The order of the levels of the Cornell potential for bottom–charm mesons

In the continuum in three dimensions, H = −0.4∇² + V(r), in GeV and GeV⁻¹, for a reduced mass of 1.25, with V(r) = −0.25/r + 0.15r. A level's label starts with its number of radial nodes plus one. In what order do the lowest levels come, and how short a proof does each step have?

Bounds are rounded outwards (lower ones down, upper ones up), and each staircase's heights away from the curve that it bounds, sometimes with an extra margin. Gaps between levels come from the printed numbers.

At a fixed energy ε, w = √r times the radial function obeys w″ = Qw in the variable ln r, with Q = (ℓ + ½)² + 2.5r²(V − ε). By Sturm's theorem its zeros count the sector's levels below ε, and raising Q can only remove zeros. So a staircase above Q can prove that one level is below ε, and a staircase below Q that the next is above. The table lists consecutive levels from a validated integration, with the running number of states, not counting spin. It then gives the uncertified kinetic energy, the gap to the next level, between the middles of their intervals and relative to the lower one's kinetic energy, a separating ε, and the fewest steps found for the two staircases, with at most 60 each and round radii.

level | E between | states | ⟨T⟩ | gap | ε | steps
1s | 0.3196 and 0.3197 | 1 | 0.230 | 123% | 0.5 | 5 + 3
1p | 0.6031 and 0.6032 | 4 | 0.268 | 51% | 0.67 | 9 + 13
2s | 0.7405 and 0.7406 | 5 | 0.323 | 22% | 0.78 | 29 + 10
1d | 0.8122 and 0.8123 | 10 | 0.319 | 40% | 0.85 | 13 + 8
2p | 0.9401 and 0.9402 | 13 | 0.365 | 14% | 0.97 | 34 + 13
1f | 0.9923 and 0.9924 | 20 | 0.370 | 18% | 1.01 | 23 + 30
3s | 1.0607 and 1.0608 | 21 | 0.414 | 12% | – | none found
2d | 1.1104 and 1.1105 | 26 | 0.411 | 11% | 1.14 | 29 + 19
1g | 1.1553 and 1.1554 | 35 | 0.419 | – | – | –

Three of these pairs of staircases are written out below. On a step of height ±k², let a be k times its length in ln r. Then y = w′/w becomes k(y + k tanh a)/(k + y tanh a) for +k², and k(y − k tan a)/(k + y tan a) for −k². A finite first step starts w at y = k, and the last step adds a zero if it's entered with y < −k. A wall is an infinitely high step, which starts w at zero or ends the count. Each row gives the radius where a step ends, its height (proved in interval arithmetic), a, the new y and the zeros so far. The proof itself uses unrounded a and y.

For 1p < 0.67, Q = 0.025(90 − 25r − 67r² + 15r³), and a staircase above Q must give at least one zero:
r | height | a | y | zeros
1 | 2.26 | – | 1.503 | 0
1.5 | 0.33 | 0.2329 | 1.023 | 0
1.95 | −1.19 | 0.2862 | 0.5498 | 0
2.4 | −2.55 | 0.3316 | 0.00004396 | 0
3.8 | −3.71 | 0.8851 | −2.354 | 0
4.4 | −0.98 | 0.1451 | −3.830 | 0
5.2 | 6.44 | 0.4239 | −7.110 | 0
6.8 | 38.47 | 1.664 | 19.97 | 1
∞ | wall | – | – | 1

For 2s > 0.67, Q = 0.025(10 − 25r − 67r² + 15r³), and a staircase below Q must give at most one zero:
r | height | a | y | zeros
0.14 | 0.13 | – | 0.3606 | 0
0.28 | −0.05 | 0.1550 | 0.2601 | 0
0.43 | −0.3 | 0.2350 | 0.1158 | 0
0.6 | −0.65 | 0.2686 | −0.1021 | 0
0.76 | −1.03 | 0.2399 | −0.3592 | 0
0.94 | −1.51 | 0.2612 | −0.7459 | 0
1.2 | −2.27 | 0.3679 | −1.640 | 0
1.55 | −3.35 | 0.4684 | −4.693 | 0
4.1 | −6.62 | 2.503 | −1.181 | 1
4.7 | −4.63 | 0.2939 | −2.198 | 1
5.4 | −0.76 | 0.1210 | −3.323 | 1
6.2 | 7.08 | 0.3676 | −4.257 | 1
∞ | 21.36 | – | k ≈ 4.622 | 1

For 2s < 0.78, Q = 0.025(10 − 25r − 78r² + 15r³), and a staircase above Q must give at least two zeros:
r | height | a | y | zeros
0.145 | 0.26 | – | 0.5099 | 0
0.27 | 0.12 | 0.2154 | 0.4446 | 0
0.36 | −0.05 | 0.06433 | 0.3813 | 0
0.44 | −0.21 | 0.09196 | 0.3149 | 0
0.53 | −0.37 | 0.1132 | 0.2321 | 0
0.63 | −0.57 | 0.1305 | 0.1279 | 0
0.72 | −0.82 | 0.1209 | 0.01752 | 0
0.81 | −1.07 | 0.1218 | −0.1089 | 0
0.91 | −1.33 | 0.1343 | −0.2681 | 0
1 | −1.65 | 0.1211 | −0.4355 | 0
1.1 | −1.94 | 0.1328 | −0.6486 | 0
1.2 | −2.29 | 0.1317 | −0.9001 | 0
1.3 | −2.65 | 0.1303 | −1.200 | 0
1.45 | −3.03 | 0.1901 | −1.770 | 0
1.65 | −3.61 | 0.2455 | −2.930 | 0
2.5 | −4.4 | 0.8716 | 8.204 | 1
2.85 | −7.64 | 0.3622 | 3.369 | 1
3.2 | −8.68 | 0.3413 | 1.652 | 1
4 | −9.42 | 0.6849 | −0.5941 | 1
4.3 | −8.67 | 0.2129 | −1.287 | 1
4.6 | −7.38 | 0.1832 | −1.963 | 1
4.9 | −5.51 | 0.1483 | −2.643 | 1
5.2 | −2.99 | 0.1028 | −3.350 | 1
5.5 | 0.22 | 0.02631 | −4.110 | 1
5.9 | 5.71 | 0.1678 | −5.198 | 1
6.4 | 14.69 | 0.3118 | −6.844 | 1
7 | 28.96 | 0.4822 | −10.31 | 1
8.5 | 84.35 | 1.783 | 26.92 | 2
∞ | wall | – | – | 2

For 1d > 0.78, Q = 0.025(250 − 25r − 78r² + 15r³), and a staircase below Q must give no zeros:
r | height | a | y | zeros
1.4 | 2.58 | – | 1.606 | 0
1.85 | 0.79 | 0.2477 | 1.266 | 0
2.2 | −0.58 | 0.1320 | 0.9546 | 0
2.55 | −1.81 | 0.1986 | 0.5984 | 0
2.9 | −2.82 | 0.2160 | 0.2132 | 0
4.6 | −3.78 | 0.8970 | −1.953 | 0
5.2 | −1.39 | 0.1445 | −2.800 | 0
5.9 | 2.99 | 0.2184 | −3.725 | 0
7.1 | 11.69 | 0.6330 | −4.645 | 0
∞ | 37.72 | – | k ≈ 6.142 | 0

For 1d < 0.85, Q = 0.125(50 − 5r − 17r² + 3r³), and a staircase above Q must give at least one zero:
r | height | a | y | zeros
1.4 | 6.26 | – | 2.502 | 0
1.9 | 2.24 | 0.4571 | 1.832 | 0
2.3 | −0.03 | 0.03309 | 1.353 | 0
2.65 | −1.86 | 0.1932 | 0.9095 | 0
3 | −3.35 | 0.2271 | 0.4365 | 0
3.4 | −4.62 | 0.2690 | −0.1478 | 0
4.4 | −5.69 | 0.6150 | −1.917 | 0
4.9 | −3.71 | 0.2073 | −2.937 | 0
5.4 | −0.04 | 0.01943 | −4.115 | 0
6 | 7.01 | 0.2790 | −5.880 | 0
6.8 | 21.66 | 0.5825 | −10.19 | 0
8.7 | 86.92 | 2.297 | 14.79 | 1
∞ | wall | – | – | 1

For 2p > 0.85, Q = 0.125(18 − 5r − 17r² + 3r³), and a staircase below Q must give at most one zero:
r | height | a | y | zeros
0.73 | 0.8 | – | 0.8944 | 0
1.1 | −0.6 | 0.3176 | 0.4638 | 0
1.45 | −2 | 0.3907 | −0.1046 | 0
1.8 | −3.6 | 0.4103 | −0.9526 | 0
2.3 | −5.9 | 0.5954 | −3.538 | 0
5.5 | −10.3 | 2.798 | −1.714 | 1
6.7 | −3.1 | 0.3475 | −3.632 | 1
∞ | 15.4 | – | k ≈ 3.924 | 1